Lowest energy at 4 flux quanta per cell in a rectangular lattice with plane group p2gg

A spinless charge in the infinite plane has H = (−i∇ − A)² + V, with

V = −0.8 C₁ − 0.8 C₂
C₁ = cos x cos y
C₂ = sin x sin 2y

The coordinates are the phases bᵢ·r of the cell's reciprocal basis, so ∇² = ∂x² + 2∂y², with energies in units of ħ²b₁²/2m. Reciprocal vectors G = (h, j) have integer entries, and |G|² = h² + 2j². Lengths are in units of 1/b₁. The field B = curl A is uniform, and B times the cell's area is 2π × 4. Bound the bottom E₀ of the spectrum.

Bounds are rounded outwards (lower ones down, upper ones up) unless marked ≈, and the factors exp(−X/2) and √(1 − exp(−X)) below are rounded up. Percentages come from the printed numbers.

The cell's area is 4π²/√2, so B ≈ 0.9003163, and without V the Landau levels are (2n + 1)B. Term by term V ≥ −(0.8×1 + 0.8×1) = −1.6, and subdividing the cell proves V ≥ v = −1.01. Hence E₀ ≥ B + v ≥ −0.110. By the diamagnetic inequality, E₀ is also at least its value with no field, which plane waves put above −0.071. To mix the two, let K = (−i∇ − A)² ≥ B and write H = 0.8K + (0.2K + V). The bracket is at least the bottom of −0.2∇² + V, which plane waves put above −0.294. So E₀ ≥ 0.8B − 0.294 ≥ 0.426, better than either.

Let P project on the lowest Landau level. It turns a wave exp(iG·r) into exp(−X/2) times a unitary, with X = |G|²/2B. These are the waves of V and V²:

wave | G² | sum of coefficients' sizes ≤ | X | exp(−X/2) ≤
C₁ | 3 | 1 | 1.666 | 0.435
C₂ | 9 | 1 | 5.00 | 0.083
C₄ = sin 2x sin y | 6 | 1 | 3.3322 | 0.189
C₅ = cos 2y | 8 | 1 | 4.44 | 0.109
C₆ = cos 2x cos 2y | 12 | 1 | 6.66 | 0.036
C₇ = sin 2x sin 3y | 22 | 1 | 12.2 | 0.003
C₈ = cos 4y | 32 | 1 | 17.8 | 0.001
C₉ = cos 2x cos 4y | 36 | 1 | 20.0 | 0.001

So ‖PVP‖ ≤ 0.8×0.435 + 0.8×0.083 = 0.4144. Each wave leaks out of the level with amplitude √(1 − exp(−X)), so the squared coupling to higher levels is at most (0.8×0.901 + 0.8×0.997)² ≤ 2.306. It's also at most ‖PV²P‖, and
V² = 0.32 + 0.32 C₄ + 0.16 C₅ + 0.16 C₆ + 0.32 C₇ − 0.16 C₈ + 0.16 C₉
makes that at most 0.32 + 0.32×0.189 + 0.16×0.109 + 0.16×0.036 + 0.32×0.003 + 0.16×0.001 + 0.16×0.001 ≤ 0.405. The two blocks of H are at least B − 0.4144 ≥ 0.4859 and 3B + v ≥ 1.6909. The 2×2 matrix with that diagonal and squared coupling 0.405 gives E₀ ≥ 0.212, which is no improvement. From above, the level's Gaussian state damps each wave by exp(−X). Centred at (0, 0)π, where C₁ ≈ 1.00 and C₂ ≈ 0, it gives E₀ ≤ 0.750.

The unitaries for (1, 0) and (0, 1) commute up to exp(±2πi × 1/4), so they reduce to 4×4 clock and shift matrices, times phases exp(iθ₁) and exp(iθ₂). Now let P keep N levels. At each θ, Ritz's method gives an upper bound. Any E < (2N + 1)B + v is a lower one if no eigenvalue falls below it on subtracting [PV²P − (PVP)²]/[(2N + 1)B + v − E] (Schur). The best state's energy is stationary in θ, so a grid of half-spacing δ misses it by at most ½Σ|V(G)|(|h| + |j|)²δ² ≈ 5.20δ², an allowance that the lower bounds include.

N | (2N + 1)B + v | E₀ ≥ | E₀ ≤ | width/(B − E₀) | allowance for θ | time
1 | 1.69 | 0.441 | 0.646 | 69% | 0.0011 | 0.6 s
2 | 3.49 | 0.559 | 0.645 | 29% | 0.0011 | 0.5 s
4 | 7.09 | 0.596 | 0.616 | 6.7% | 0.00012 | 1.1 s
8 | 14.30 | 0.6033 | 0.6054 | 0.71% | 1.4×10⁻⁵ | 1.7 s
20 | 35.90 | 0.603589 | 0.603605 | 0.0054% | 1.4×10⁻⁵ | 9.0 s

So 0.603589 ≤ E₀ ≤ 0.603605, and the lattice lowers the energy by between 0.296711 and 0.296728. The lowest level's upper bound alone finds 86% of the proved 0.296711. At other fields:

flux quanta | B | E₀ | B − E₀
0 | 0 | [−0.071, −0.070] | [0.070, 0.071]
2 | 0.4502 | [0.245, 0.246] | [0.204, 0.206]
4 | 0.9003163 | [0.603589, 0.603605] | [0.296711, 0.296728]
8 | 1.8006 | [1.365, 1.366] | [0.434, 0.436]